Density-matrix bounds for triplet CH₃P as the C–H1 bond stretches, (6e, 6o)

The model geometry, chosen for the triplet, is C3v, with these bond lengths in Å: C–P 1.85; each C–H 1.10. Angle: H1–C–H2 108°. From there C–H1 is set to r = 0.9, 1.1, 1.3, 1.6, 1.9, 2.2 and 2.8 Å, the pieces moving rigidly. At each point H is the Coulomb Hamiltonian of 6 electrons in the 6 natural orbitals of a ³A″ CASSCF/cc-pVDZ solution, with 9 inner orbitals (7 a′, 2 a″) kept full. This finite model is defined by its integrals in double precision, and its lower bounds say nothing about the continuum.

Orbitals at 1.1 Å (Cs labels; main atomic weights):
1 (a′): σ(C–H1); C 2p 42%, H1 1s 40%
2 (a′): σ(C–P); C 2p 47%, P 3p 42%
3 (a′), 4 (a″): P 3p
5 (a′): σ*(C–P); P 3p 44%, C 2p 27%
6 (a′): σ*(C–H1); H1 1s 52%, C 2p 34%

E(r) is H's lowest triplet eigenvalue, in millihartree (mEh) from −380.319 hartree. The correlation energy will mean its depth below Φ, the high-spin determinant of these orbitals with most weight in that state. How do the lower bounds hold up along this path, and what do they prove about its shape?

Energy bounds are rounded outwards (lower ones down, upper ones up). The gaps and percentages that follow come from the printed numbers.

⟨H⟩ is linear in the one- and two-electron density matrices (the moments), so its minimum under conditions that every state obeys is a lower bound, here certified in interval arithmetic. The minimizing moments are called the optimum. With annihilators a, occupations n = a†a and their total N, ⟨B†B⟩ ≥ 0 for any linear combination B of monomials aa (D), a†a† (Q) or a†a (G). For aaa (T1) or a†aa (T2), the three-electron terms cancel in ⟨B†B + BB†⟩ ≥ 0. With S_z = S = 1, the sum rules are ⟨X(N↑ − 4)⟩ = ⟨X(N↓ − 2)⟩ = ⟨XS₊⟩ = 0 for X = 1 or a†a.

Full CI gives the trial state Ψ (³A″), which is numerically exact, so the gaps below are the lower bounds' own slack.
r | natural occupations | weight of Φ | correlation energy | E ≤
0.9 Å | 1.99 1.98 1.00 1.00 0.02 0.01 | 0.98 | 31.2 | 4.444
1.1 Å | 1.98 1.97 1.00 1.00 0.03 0.02 | 0.98 | 36.5 | −36.790
1.3 Å | 1.97 1.96 1.00 1.00 0.04 0.03 | 0.97 | 42.9 | −23.462
1.6 Å | 1.97 1.92 1.00 1.00 0.08 0.03 | 0.94 | 56.0 | 19.295
1.9 Å | 1.97 1.84 1.00 1.00 0.16 0.03 | 0.88 | 78.3 | 56.144
2.2 Å | 1.97 1.76 1.00 1.00 0.24 0.03 | 0.81 | 101 | 75.891
2.8 Å | 1.97 1.79 1.00 1.00 0.21 0.04 | 0.86 | 80.2 | 80.007

Lower bounds, with each gap as a share of the correlation energy:
r | DQ | DQG | DQG+T1 | DQG+T1+T2
0.9 Å | −38.8 (139%) | 3.499 (3.0%) | 4.356 (0.28%) | 4.437 (0.022%)
1.1 Å | −89.6 (145%) | −38.021 (3.4%) | −36.928 (0.38%) | −36.806 (0.044%)
1.3 Å | −88.2 (151%) | −25.038 (3.7%) | −23.662 (0.47%) | −23.488 (0.061%)
1.6 Å | −100.6 (214%) | 17.12 (3.9%) | 18.973 (0.58%) | 19.246 (0.088%)
1.9 Å | −121.5 (227%) | 53.15 (3.8%) | 55.623 (0.67%) | 56.055 (0.11%)
2.2 Å | −132 (206%) | 72.15 (3.7%) | 75.105 (0.78%) | 75.736 (0.15%)
2.8 Å | −127 (258%) | 76.46 (4.4%) | 79.104 (1.1%) | 79.850 (0.20%)
mean seconds | 0.3 | 0.6 | 1.1 | 5.7

Next is the DQG optimum, uncertified. An eigenvalue is the least value of a condition's mean square over B with coefficients of norm 1 (– if above −10⁻⁵).
r | DQG gap | largest difference from Ψ's occupations | T1 eigenvalue | T2 eigenvalue | gap closed by T1
0.9 Å | 0.945 | 0.0010 | −0.0012 | −0.0020 | 91%
1.1 Å | 1.231 | 0.0013 | −0.0016 | −0.0026 | 89%
1.3 Å | 1.576 | 0.0024 | −0.0020 | −0.0034 | 87%
1.6 Å | 2.175 | 0.0033 | −0.0030 | −0.0052 | 85%
1.9 Å | 2.994 | 0.0059 | −0.0048 | −0.0070 | 83%
2.2 Å | 3.741 | 0.0069 | −0.0061 | −0.0091 | 79%
2.8 Å | 3.547 | 0.013 | −0.0057 | −0.0094 | 75%

At 1.1 Å, Ψ has the leading weights |221100⟩ 0.976, |201120⟩ 0.0083, |021102⟩ 0.0061 (digits are occupations of that point's natural orbitals, in order). The DQG optimum violates T2, for example on orbitals 1 [σ(C–H1)], 2 [σ(C–P)], 5 [σ*(C–P)] and 6 [σ*(C–H1)]. Take B₁ = a†₆↓a₅↑a₁↑, B₂ = a†₅↓a₆↑a₂↑ and B₃ = a†₆↓a₆↑a₂↑, with {B₁†, B₂} = 0 (braces are anticommutators).
rounded mean of | Ψ | DQG
{B₁†, B₁} = n₁↑n₅↑(1−n₆↓) + (1−n₁↑)(1−n₅↑)n₆↓ = n₆↓ + n₁↑n₅↑ − n₁↑n₆↓ − n₅↑n₆↓ | 0.0176 | 0.0170
{B₂†, B₂} = n₂↑(1−n₅↓)n₆↑ + (1−n₂↑)n₅↓(1−n₆↑) | 0.0159 | 0.0151
{B₃†, B₃} = n₂↑n₆↑(1−n₆↓) + (1−n₂↑)(1−n₆↑)n₆↓ | 0.0019 | 0.0013
{B₁†, B₃} = [(1−n₆↓) + n₆↓]a†₁↑a†₅↑a₆↑a₂↑ = a†₁↑a†₅↑a₆↑a₂↑ | −0.0044 | −0.0050
{B₂†, B₃} = −[n₂↑n₆↑ − (1−n₂↑)(1−n₆↑)]a†₆↓a₅↓ = (1 − n₂↑ − n₆↑)a†₆↓a₅↓ | 0.0025 | 0.0028
For B = B₁ − B₂ + 4B₃, the last column gives ⟨B†B + BB†⟩ = 0.0170 + 0.0151 + 16×0.0013 − 8×0.0050 − 8×0.0028 = −0.0095, against 0.0087 in Ψ. Alone, this 3×3 block gives E ≥ −38.015, closing 0.5% of the gap.

That optimum also violates T1, for example on orbitals 1 [σ(C–H1)], 2 [σ(C–P)], 5 [σ*(C–P)] and 6 [σ*(C–H1)]. Take B₁ = a₆↓a₆↑a₂↑ and B₂ = a₆↓a₅↑a₁↑.
rounded mean of | Ψ | DQG
{B₁†, B₁} = n₂↑n₆↑n₆↓ + (1−n₂↑)(1−n₆↑)(1−n₆↓) = 1 − n₂↑ − n₆↑ − n₆↓ + n₂↑n₆↑ + n₂↑n₆↓ + n₆↑n₆↓ | 0.0166 | 0.0160
{B₂†, B₂} = n₁↑n₅↑n₆↓ + (1−n₁↑)(1−n₅↑)(1−n₆↓) | 0.0018 | 0.0011
{B₁†, B₂} = [n₆↓ + (1−n₆↓)]a†₂↑a†₆↑a₅↑a₁↑ = a†₂↑a†₆↑a₅↑a₁↑ | −0.0044 | −0.0050
In the last column the cross term's size exceeds the Cauchy–Schwarz limit √(0.0160×0.0011) = 0.0042. For B = B₁ + 3B₂, ⟨B†B + BB†⟩ = 0.0160 + 9×0.0011 − 6×0.0050 = −0.0041, against 0.0064 in Ψ. Alone, this 2×2 block gives E ≥ −38.019, closing 0.2% of the gap.

At 2.2 Å, where the DQG gap is largest in mEh, Ψ has the leading weights |221100⟩ 0.808, |211110⟩ 0.117, |201120⟩ 0.052. The DQG optimum violates T1, for example on orbitals 1 [σ(C–P)], 3 [P 3p] and 6 [σ*(C–P)]. Take B₁ = a₃↓a₁↓a₁↑ and B₂ = a₆↓a₃↑a₁↓.
rounded mean of | Ψ | DQG
{B₁†, B₁} = n₁↑n₁↓n₃↓ + (1−n₁↑)(1−n₁↓)(1−n₃↓) = 1 − n₁↑ − n₁↓ − n₃↓ + n₁↑n₁↓ + n₁↑n₃↓ + n₁↓n₃↓ | 0.0145 | 0.0152
{B₂†, B₂} = n₁↓n₃↑n₆↓ + (1−n₁↓)(1−n₃↑)(1−n₆↓) | 0.0018 | 0.0004
{B₁†, B₂} = −[n₁↓ + (1−n₁↓)]a†₁↑a†₃↓a₆↓a₃↑ = −a†₁↑a†₃↓a₆↓a₃↑ | 0.0047 | 0.0068
In the last column the cross term's size exceeds the Cauchy–Schwarz limit √(0.0152×0.0004) = 0.0025. For B = B₁ − 2B₂, ⟨B†B + BB†⟩ = 0.0152 + 4×0.0004 − 4×0.0068 = −0.0104, against 0.0029 in Ψ. Alone, this 2×2 block gives E ≥ 72.31, closing 4.3% of the gap.

That optimum also violates T2, for example on orbitals 1 [σ(C–P)], 3 [P 3p] and 6 [σ*(C–P)]. Take B₁ = a†₃↑a₁↓a₁↑ and B₂ = a†₃↓a₆↓a₁↓.
rounded mean of | Ψ | DQG
{B₁†, B₁} = n₁↑n₁↓(1−n₃↑) + (1−n₁↑)(1−n₁↓)n₃↑ = n₃↑ + n₁↑n₁↓ − n₁↑n₃↑ − n₁↓n₃↑ | 0.0145 | 0.0156
{B₂†, B₂} = n₁↓(1−n₃↓)n₆↓ + (1−n₁↓)n₃↓(1−n₆↓) | 0.0018 | 0.0004
{B₁†, B₂} = −[n₁↓ + (1−n₁↓)]a†₁↑a†₃↓a₆↓a₃↑ = −a†₁↑a†₃↓a₆↓a₃↑ | 0.0047 | 0.0068
In the last column the cross term's size exceeds the Cauchy–Schwarz limit √(0.0156×0.0004) = 0.0025. For B = B₁ − 2B₂, ⟨B†B + BB†⟩ = 0.0156 + 4×0.0004 − 4×0.0068 = −0.0100, against 0.0029 in Ψ. Alone, this 2×2 block gives E ≥ 72.31, closing 4.3% of the gap.

At 2.8 Å, Ψ has the leading weights |221100⟩ 0.862, |201120⟩ 0.077, |211110⟩ 0.032. The DQG optimum violates T2, for example on orbitals 1 [σ(C–P)], 3 [P 3p] and 6 [σ*(C–P)]. Take B₁ = a†₃↑a₁↓a₁↑ and B₂ = a†₃↓a₆↓a₁↓.
rounded mean of | Ψ | DQG
{B₁†, B₁} = n₁↑n₁↓(1−n₃↑) + (1−n₁↑)(1−n₁↓)n₃↑ = n₃↑ + n₁↑n₁↓ − n₁↑n₃↑ − n₁↓n₃↑ | 0.0245 | 0.0263
{B₂†, B₂} = n₁↓(1−n₃↓)n₆↓ + (1−n₁↓)n₃↓(1−n₆↓) | 0.0026 | 0.0006
{B₁†, B₂} = −[n₁↓ + (1−n₁↓)]a†₁↑a†₃↓a₆↓a₃↑ = −a†₁↑a†₃↓a₆↓a₃↑ | −0.0074 | −0.0099
In the last column the cross term's size exceeds the Cauchy–Schwarz limit √(0.0263×0.0006) = 0.0040. For B = B₁ + 2B₂, ⟨B†B + BB†⟩ = 0.0263 + 4×0.0006 − 4×0.0099 = −0.0109, against 0.0053 in Ψ. Alone, this 2×2 block, the better of two tried, gives E ≥ 76.64, closing 5.1% of the gap.

One point's lower bound and another's upper bound enclose E(2.8 Å) − E(1.1 Å), which the trial energies put at 116.797.
conditions | at least | at most | width over that
DQG | 76.46 − (−36.790) = 113.25 | 80.007 − (−38.021) = 118.028 | 4.1%
DQG+T1 | 79.104 − (−36.790) = 115.894 | 80.007 − (−36.928) = 116.935 | 0.89%
DQG+T1+T2 | 79.850 − (−36.790) = 116.64 | 80.007 − (−36.806) = 116.813 | 0.15%
DQG proves that 1.1 Å is the lowest of these points in this orbital space, whereas DQ cannot rule out 0.9 Å, 1.3 Å, 1.6 Å, 1.9 Å, 2.2 Å or 2.8 Å.